A two-dimensional donor in a disc with a magnetic field and a Robin wall: local-energy bounds

In effective atomic units, H = ½(−i∇ + A)² − 1/r acts in the 2D continuum region r < 12, with ∂ψ/∂r = −0.25ψ at r = 12. The vector potential A_φ = 0.025r describes a uniform field B = 0.05. States go as e^(imφ). Bound E, the second level with m = −2, from both sides. Levels are counted within that sector.

Bounds are rounded outwards (lower ones down, upper ones up). Gaps come from the printed numbers.

Here ½(m/r + A_φ)² = 2/r² − 0.05 + 0.0003125r².

Put r = 12x and write the radial function as r² f(x). On 0 < x < 1,
  Hf = [−25x f″ − 125f′ − (600 + 360x − 324x³)f]/(7200x).
The boundary condition is f′(1) = −5f(1). Any such f with one simple node and a bounded local energy e = Hf/f is the second eigenfunction of H − e, with eigenvalue 0, so E lies between the extremes of e. The node is put at x = 5/9. For e to stay finite, f needs f′(0) = −(24/5)f(0) (the cusp) and f″(5/9) = −9f′(5/9).

The simplest choice is f = 16075 − 77160x + 138310x² − 111744x³ + 34263x⁴ = (5 − 9x)(3215 − 9645x + 10301x² − 3807x³). Then e = (−16400 + 28100x − 31875x² − 146205x³ + 278127x⁴ − 102789x⁵)/(1929000 − 5787000x + 6180600x² − 2284200x³), which is least near x = 0.75 and greatest at x = 1, so −0.112 ≤ E ≤ 0.234.

Degree 5 allows:
  f = (5 − 9x)(5855 − 17565x + 20597x² − 11199x³ + 2376x⁴) = 29275 − 140520x + 261070x² − 241368x³ + 112671x⁴ − 21384x⁵,
  f′ = −140520 + 522140x − 724104x² + 450684x³ − 106920x⁴,
  f″ = 522140 − 1448208x + 1352052x² − 427680x³,
  7200x·Hf = −4548000x + 20663400x² − 29816100x³ − 2181600x⁴ + 56855520x⁵ − 70504992x⁶ + 36505404x⁷ − 6928416x⁸,
  e = (−75800 + 207950x − 122625x² − 257085x³ + 484839x⁴ − 302373x⁵ + 64152x⁶)/(3513000 − 10539000x + 12358200x² − 6719400x³ + 1425600x⁴).
Expand both polynomials in x^j(1 − x)^(6 − j):
j | numerator | denominator | ratio
0 | −75800 | 3513000 | −0.0216
1 | −246850 | 10539000 | −0.0234
2 | −219875 | 12358200 | −0.0178
3 | −184085 | 7583400 | −0.0243
4 | −79666 | 2721600 | −0.0293
5 | −9500 | 508800 | −0.0187
6 | −942 | 38400 | −0.0245
The denominators are positive, so f has no other zero and e is a weighted mean of the ratios. Rows 4 and 2, rounded outwards, prove −0.0293 ≤ E ≤ −0.0177. Subdivision sharpens that to −0.0246 ≤ E ≤ −0.0215, with e least at x = 1.

Degree 9 allows:
  f = (5 − 9x)(5875 − 17625x + 20720x² − 11854x³ + 4665x⁴ − 3946x⁵ + 3499x⁶ − 1519x⁷ + 249x⁸) = 29375 − 141000x + 262225x² − 245750x³ + 130011x⁴ − 61715x⁵ + 53009x⁶ − 39086x⁷ + 14916x⁸ − 2241x⁹,
  f′ = −141000 + 524450x − 737250x² + 520044x³ − 308575x⁴ + 318054x⁵ − 273602x⁶ + 119328x⁷ − 20169x⁸,
  f″ = 524450 − 1474500x + 1560132x² − 1234300x³ + 1590270x⁴ − 1641612x⁵ + 835296x⁶ − 161352x⁷,
  7200x·Hf = −4642500x + 22443750x² − 41442300x³ + 34208775x⁴ − 4327560x⁵ − 13970450x⁶ + 10693524x⁷ − 8319375x⁸ + 13149756x⁹ − 11857104x¹⁰ + 4832784x¹¹ − 726084x¹²,
  e = (−928500 + 2817450x − 3217050x² + 1051065x³ + 1026405x⁴ − 946561x⁵ + 434895x⁶ − 881064x⁷ + 1044036x⁸ − 492156x⁹ + 80676x¹⁰)/(42300000 − 126900000x + 149184000x² − 85348800x³ + 33588000x⁴ − 28411200x⁵ + 25192800x⁶ − 10936800x⁷ + 1792800x⁸).
Expand both polynomials in x^j(1 − x)^(10 − j):
j | numerator | denominator | ratio
0 | −928500 | 42300000 | −0.02195
1 | −6467550 | 296100000 | −0.02184
2 | −19642500 | 910584000 | −0.02157
3 | −34677135 | 1615723200 | −0.02146
4 | −40012740 | 1836698400 | −0.02179
5 | −31853866 | 1405296000 | −0.02267
6 | −17294360 | 736228800 | −0.02349
7 | −6200719 | 260978400 | −0.02376
8 | −1418656 | 59774400 | −0.02373
9 | −188966 | 7948800 | −0.02377
10 | −10804 | 460800 | −0.02345
Rows 9 and 3, rounded outwards, prove −0.02378 ≤ E ≤ −0.02146.

The next level in the sector is Δ ≈ 0.156 higher. Polynomials that share a numerical solution's node, near x = 0.5574, are fitted to flatten e about its energy. Checked exactly, they give:
degree | lower | upper | gap/Δ | seconds
6 | −0.0235 | −0.0221 | 0.0090 | 0.01
8 | −0.02298 | −0.02275 | 0.0015 | 0.02
10 | −0.0228613 | −0.0228594 | 1.2e-5 | 0.03
12 | −0.022860389 | −0.022860321 | 4.4e-7 | 0.04

At E ≈ −0.02286 the eigenfunction's series begins 1 − 4.8x + 8.95x² − 8.44x³ + 4.55x⁴ − 2.34x⁵, and f/29375 begins 1 − 4.8x + 8.93x² − 8.37x³ + 4.43x⁴ − 2.10x⁵. The printed f of degree 9 has ⟨r⟩ ≈ 7.771, against 7.757 for the eigenfunction (both uncertified). Its bounds are 0.015 Δ apart, while its mean energy is only 1.5e-5 Δ below E (from unrounded values). With the node held at 5/9, the fit of degree 12 gives only −0.0238 ≤ E ≤ −0.0214, a gap of 0.015 Δ.

Local-energy bounds on the same level with ∂ψ/∂r = −σψ at r = 12:
σ | lower | upper
0 | −0.04679 | −0.04678
0.08 | −0.03752 | −0.03751
0.8 | −0.00127 | −0.00126
∞ (ψ = 0) | 0.02163 | 0.02164
The level crosses zero between σ = 0.8 and ∞.